Casimir inequalities for the spin-1 Heisenberg trimerized chain

Each cell n ∈ ℤ has spins aₙ, bₙ and cₙ of length 1 (ħ = 1), and

H = Σₙ [4 (aₙ·bₙ + bₙ·cₙ) + 3 cₙ·aₙ₊₁].

Bound the ground-state energy per cell, e, in exact rationals by adding angular momenta.

Bounds and percentage ranges are rounded outwards (lower ends down, upper ends up). The gap and percentages come from the printed bounds.

Averaged over n, let x = ⟨aₙ·bₙ + bₙ·cₙ⟩/2 and y = ⟨cₙ·aₙ₊₁⟩, so that e = 8x + 3y. A block here is two groups of spins, with one coupling inside each and one between them. The pairs in a group of total length A add up to [A(A + 1) − Σs(s + 1)]/2, and groups of lengths A ≥ B have a scalar product in [−B(A + 1), AB]. A block's lowest level, averaged over its images under the lattice's symmetries, is a linear inequality on the means, and a linear program combines these.

Single bonds give x ≥ −2 and y ≥ −2, so e ≥ −16 − 6 = −22.

Blocks of three spins:
- b₁·(a₁ + c₁) ≥ −1×(2 + 1), so x ≥ −3/2 (the last optimum had −2).
- c₁·(b₁ + a₂) ≥ −1×(2 + 1), so x + y ≥ −3 (was −4).
Then e = 5x + 3(x + y) ≥ −15/2 − 9 = −33/2 = −16.5. An optimal point is x = −3/2, y = −3/2. Such blocks of four, five or six gain nothing in x and y alone.

All two-group blocks of up to six among seven consecutive spins (ordered a₁, b₁, c₁, a₂, …), with 12 unknowns, stay at −33/2.

From above, take products of blocks in which two groups at full length are coupled to their least total spin. The projection theorem gives the moments, and a bond between blocks has their product. Periods of 1, 2 and 3 cells were searched.
- Single spins, repeated every two cells: point a₁, c₁, b₂ up and b₁, a₂, c₂ down. Then x = −1 and y = −1, so e ≤ −11.
- Pairs: nothing lower was found.
- Up to five spins, repeated every two cells: couple a₁ + c₁ (spin 2) with b₁ to total spin 1, pointing up, so that, for example, ⟨a₁·b₁⟩ = −3/2, ⟨aᶻ₁⟩ = 3/4 and ⟨bᶻ₁⟩ = −1/2; likewise a₂ + c₂ with b₂, pointing down. Then x = −3/2 and y = −9/16, so e ≤ −219/16 = −13.6875.

Numerically, locally translation-invariant density matrices on 7 spins certify e ≥ −15.613 (0.4 s for the best cluster tried), and a matrix-product state of bond dimension 32 certifies e ≤ −15.446 (0.9 s). The gap between the rational bounds −33/2 and −219/16 is 2.81, about 18% of |e| ≈ 15.446. By the numerical bounds, the rational lower bound's own error is 31 to 38% of that gap.

The matrix-product state has x = −1.429 and y = −1.338 (uncertified). Its excess over −33/2 is the sum of each inequality's slack times its multiplier:

inequality | slack | multiplier | product
x ≥ −3/2 | 0.071 | 5 | 0.355
x + y ≥ −3 | 0.233 | 3 | 0.699

These products, from the rounded means, add up to 1.054.

With coupling J on the y bonds, e = 8x + Jy. The inequalities above give:

J | optimal x, y | e ≥
0 to 8 | −3/2, −3/2 | −12 − (3/2)J
8 to 16 | −1, −2 | −8 − 2J